The order of the low levels of He₃⁴⁺ beside a charge −1/2 (line, R = 1.25 bohr)

Two electrons move in the continuum around fixed point charges: He(1), He(2), X and He(3) lie on a line in that order, with spacing R, where R = 1.25. In atomic units Ĥ = h₁ + h₂ + 1/r₁₂, with h = −∇²/2 − 2/r_He(1) − 2/r_He(2) + (1/2)/r_X − 2/r_He(3). Energies omit the Coulomb energy among the centres, −2·1/1.25 + 4/1.25 − 1/2.5 + 4/2.5 + 4/3.75 ≈ 3.867. The point group is C∞v, of whose rotations about the z axis only multiples of 45° are used to sort the states. Levels are numbered 1¹Σ⁺, 2¹Σ⁺, … in each sector. How much of their order can be proved?

Bounds are rounded outwards (lower ones down, upper ones up). Gaps come from the printed numbers.

The states of h below −0.725 are counted by the eigenvalues above 1 of its Birman–Schwinger kernel. Expanding that in 2024 Sturmians, with a bound on the rest, shows that eigenvalue number 29 is at most 0.995, so there are only 28: 10×σ + 5×π + 3×δ + φ. Gaussian orbitals |i⟩ approximate those, and 2×π + 3×σ more allow for correlation. Bounds on their residuals prove h ≥ Σ eᵢ|i⟩⟨i| − 0.725(1 − P), where P projects on all 35. These are the main ones used below, with their radius about the centre of |charge|, their mean inverse distance from each kind of centre (which shows where they sit) and their e:

orbital | √⟨r²⟩ | ⟨1/r_He(1)⟩ | ⟨1/r_He(2)⟩ | ⟨1/r_X⟩ | ⟨1/r_He(3)⟩ | e
1σ | 1.38 | 1.48 | 1.56 | 0.58 | 0.33 | −4.374
2σ | 1.61 | 1.43 | 1.34 | 0.65 | 0.44 | −3.184
3σ | 2.13 | 0.36 | 0.50 | 0.77 | 1.89 | −2.932
1π | 1.94 | 0.68 | 0.72 | 0.49 | 0.33 | −2.021
4σ | 2.4 | 0.52 | 0.63 | 0.49 | 0.41 | −1.730

Without repulsion a configuration has its bare energy, the sum of its e. A state with an electron outside P is only known to lie above −4.374 − 0.725 = −5.099, a ceiling on every bound from these orbitals. Bazley's projection restores part of the repulsion: by Cauchy–Schwarz, 1/r₁₂ is at least the operator that is (Q r₁₂ Q)⁻¹ on a set Q of configurations and 0 elsewhere, so that replacement lowers every level. Here Q holds all 1225 products, and the true Ĥ in the same space gives upper bounds (32 s). Each gap is relative to the level's distance below the one-electron ion at −4.347.

level | leading configuration (uncertified) | its bare energy | lower | upper | gap
1¹Σ⁺ | (1σ)² 96% | −4.374 − 4.374 = −8.748 | −7.728 | −7.618 | 3.4%
1³Σ⁺ | 1σ 3σ 68% | −4.374 − 2.932 = −7.306 | −7.023 | −6.981 | 1.6%
2¹Σ⁺ | 1σ 3σ 86% | −4.374 − 2.932 = −7.306 | −7.001 | −6.961 | 1.5%
2³Σ⁺ | 1σ 2σ 68% | −4.374 − 3.184 = −7.558 | −6.823 | −6.753 | 2.9%
3¹Σ⁺ | 1σ 2σ 81% | −4.374 − 3.184 = −7.558 | −6.401 | −6.243 | 8.3%
1³Π | 1σ 1π 94% | −4.374 − 2.021 = −6.395 | −5.823 | −5.782 | 2.9%
4¹Σ⁺ | 2σ 3σ 62% | −3.184 − 2.932 = −6.116 | −5.812 | −5.758 | 3.8%
3³Σ⁺ | 2σ 3σ 99% | −3.184 − 2.932 = −6.116 | −5.779 | −5.730 | 3.5%
1¹Π | 1σ 1π 86% | −4.374 − 2.021 = −6.395 | −5.759 | −5.703 | 4.1%
4³Σ⁺ | 1σ 4σ 96% | −4.374 − 1.730 = −6.104 | −5.652 | −5.612 | 3.2%
5¹Σ⁺ | 1σ 4σ 88% | −4.374 − 1.730 = −6.104 | −5.606 | −5.549 | 4.7%

The same calculation puts every other level at −5.464 or above, so exactly 5·1 + 1·2 + 4·3 + 1·6 = 25 states lie lower, counting each level's spin and spatial degeneracy. The proved order is 1¹Σ⁺ < {1³Σ⁺, 2¹Σ⁺} < 2³Σ⁺ < 3¹Σ⁺ < {1³Π, 4¹Σ⁺, 3³Σ⁺, 1¹Π} < 4³Σ⁺ < 5¹Σ⁺, with chains of overlapping enclosures in braces. Within braces, 1³Π lies below 3³Σ⁺ and 1¹Π. Repulsion puts 2¹Σ⁺ below 3¹Σ⁺, although 1σ 3σ starts 0.252 above 1σ 2σ.

Separate Temple–Lehmann bounds with correlated Gaussians narrow 1¹Σ⁺ to [−7.6248740, −7.6247959], 1³Σ⁺ to [−6.98271, −6.982451], 2³Σ⁺ to [−6.75516, −6.75480] and 1³Π to [−5.785423, −5.784552].

Where one configuration makes up at least half of both a triplet and a singlet of the same symmetry, the best of these enclosures test Hund's rule. The means are those of the pure configuration in each spin:

configuration | levels | ⟨r₁₂⟩ | ⟨1/r₁₂⟩ | singlet − triplet | lower level
1σ 3σ | 1³Σ⁺, 2¹Σ⁺ | 3.07, 3.04 | 0.366, 0.422 | [−0.018549, 0.02171] | undecided
1σ 2σ | 2³Σ⁺, 3¹Σ⁺ | 1.68, 1.13 | 0.696, 1.30 | [0.35380, 0.51216] | triplet
1σ 1π | 1³Π, 1¹Π | 1.88, 1.70 | 0.625, 0.767 | [0.025552, 0.082423] | triplet
2σ 3σ | 3³Σ⁺, 4¹Σ⁺ | 3.25, 2.72 | 0.344, 0.553 | [−0.082, 0.021] | undecided
1σ 4σ | 4³Σ⁺, 5¹Σ⁺ | 2.38, 2.34 | 0.487, 0.582 | [0.006, 0.103] | triplet